Weighted Anderson clusters for a spin-½ Heisenberg strip with two sites, two triangles and one square per cell

Each cell n ∈ ℤ has spins aₙ and bₙ of length ½ (ħ = 1), and

H = Σₙ [aₙ·bₙ + aₙ·bₙ₊₁ + aₙ·aₙ₊₂ + bₙ·bₙ₊₂ + bₙ·aₙ₊₂].

Bound the ground-state energy per cell, e, by sharing each coupling among its copies in a finite cluster, equally and then optimally.

Gaps come from the printed, rounded bounds.

If the translates of K add up to H, then e is at least K's lowest level. All bounds are verified and rounded outwards. On the consecutive sites a₁, b₁, a₂, b₂, a₃, b₃ (written a₁…b₃), equal shares give

K = (1/3) (a₁·b₁ + a₂·b₂ + a₃·b₃) + (1/2) (a₁·b₂ + a₂·b₃) + a₁·a₃ + b₁·b₃ + b₁·a₃.

The sectors of K begin at −1.9173 for total spin 0 (5 multiplets), −1.575 for 1 (9), −0.550 for 2 (5) and 1.25 for 3 (1). So e ≥ −1.918.

The lowest multiplet has ⟨a₁·b₁⟩ = 0.16, ⟨a₂·b₂⟩ = −0.56 and ⟨a₃·b₃⟩ = 0.16. To first order, moving part of a positive coupling to a copy with a higher mean raises the level. Optimizing and rounding gives

K = 0.6 a₁·b₁ − 0.2 a₂·b₂ + 0.6 a₃·b₃ + 0.5 a₁·b₂ + 0.5 a₂·b₃ + a₁·a₃ + b₁·b₃ + b₁·a₃.

The sectors of K begin at −1.620 for total spin 0, −1.670 for 1, −0.602 for 2 and 1.25 for 3. So e ≥ −1.670. This cluster's −1.647 in the table below uses the shares before rounding.

Matrix-product states of bond dimension χ give e ≤ −0.901 (χ = 2), −1.055 (χ = 4), −1.152 (χ = 8), −1.185 (χ = 16), −1.206 (χ = 32) and −1.209 (χ = 48). For 11 of the 18 clusters tried, picked by their results, the table has the lower bound with equal shares, that level's total spin, and the bound with optimized shares. A gap is the distance to −1.209 as a fraction of |e| ≈ 1.209.

cluster | spins | states | equal shares | total spin | gap | optimized | gap | time
a₁…b₃ | 6 | 64 | −1.918 | 0 | 59% | −1.647 | 36% | 0.01 s
a₁…a₄ | 7 | 128 | −1.701 | ½ | 41% | −1.625 | 34% | 0.02 s
b₁…a₅ | 8 | 256 | −1.702 | 0 | 41% | −1.622 | 34% | 0.1 s
a₁…a₅ | 9 | 512 | −1.545 | ½ | 28% | −1.423 | 18% | 0.2 s
b₁…a₆ | 10 | 1024 | −1.429 | 0 | 18% | −1.308 | 8.2% | 0.4 s
a₁…a₆ | 11 | 2048 | −1.406 | ½ | 16% | −1.304 | 7.9% | 0.6 s
a₁…b₆ | 12 | 4096 | −1.345 | 1 | 11% | −1.300 | 7.5% | 2 s
b₁…a₇ | 12 | 4096 | −1.434 | 0 | 19% | −1.298 | 7.4% | 1 s
a₁…a₇ | 13 | 8192 | −1.374 | ½ | 14% | −1.291 | 6.8% | 3 s
a₁…b₇ | 14 | 16384 | −1.354 | 0 | 12% | −1.288 | 6.5% | 17 s
b₁…a₈ | 14 | 16384 | −1.374 | 0 | 14% | −1.287 (unconverged) | 6.5% | 18 s

So −1.287 ≤ e ≤ −1.209. The lower bound comes from the row b₁…a₈, by a separate certificate that is not printed. Optimized, b₁…a₆ already beats the −1.345 of twelve spins with equal shares.

On a₁…b₇, the rounded shares below, listed from left to right, prove e ≥ −1.288. At the optimum, some state of the lowest level gives all copies of a term one mean. The means are uncertified.

term | copies' means at equal shares | new shares | common mean at the optimum | trial state
aₙ·bₙ | 0.07, −0.12, 0.12, −0.07, 0.12, −0.12, 0.07 | 0.08, 0.06, 0.25, 0.22, 0.25, 0.06, 0.08 | 0.012 | −0.018
aₙ·bₙ₊₁ | −0.54, −0.36, −0.35, −0.35, −0.36, −0.54 | 0, 0.19, 0.31, 0.32, 0.18, 0 | −0.419 | −0.441
aₙ·aₙ₊₂ | −0.38, −0.42, −0.30, −0.37, −0.45 | 0.15, 0.17, 0.33, 0.17, 0.18 | −0.345 | −0.319
bₙ·bₙ₊₂ | −0.45, −0.37, −0.30, −0.42, −0.38 | 0.18, 0.16, 0.34, 0.16, 0.16 | −0.345 | −0.319
bₙ·aₙ₊₂ | −0.29, −0.04, −0.24, −0.04, −0.29 | 0.16, 0.16, 0.35, 0.17, 0.16 | −0.191 | −0.112

Periodic rings have the uncertified energies per cell −1.1532 for 6 cells (above [−1.287, −1.209]), −1.2788 for 7 (inside) and −1.2328 for 8 (inside).

With coupling J on bₙ·aₙ₊₂, the cluster a₁…b₃ has these rounded best shares. The upper bounds use χ ≤ 16.

J | equal-share bound | shares of aₙ·bₙ | aₙ·bₙ₊₁ | e ≥ | e ≤
0.25 | −1.838 | 0.46, 0.08, 0.46 | 0.5, 0.5 | −1.684 | −1.181
0.5 | −1.837 | 0.5, 0, 0.5 | 0.5, 0.5 | −1.659 | −1.165
1.5 | −2.128 | 0.75, −0.5, 0.75 | 0.5, 0.5 | −1.927 | −1.313
2 | −2.425 | 0.75, −0.5, 0.75 | 0.5, 0.5 | −2.298 | −1.626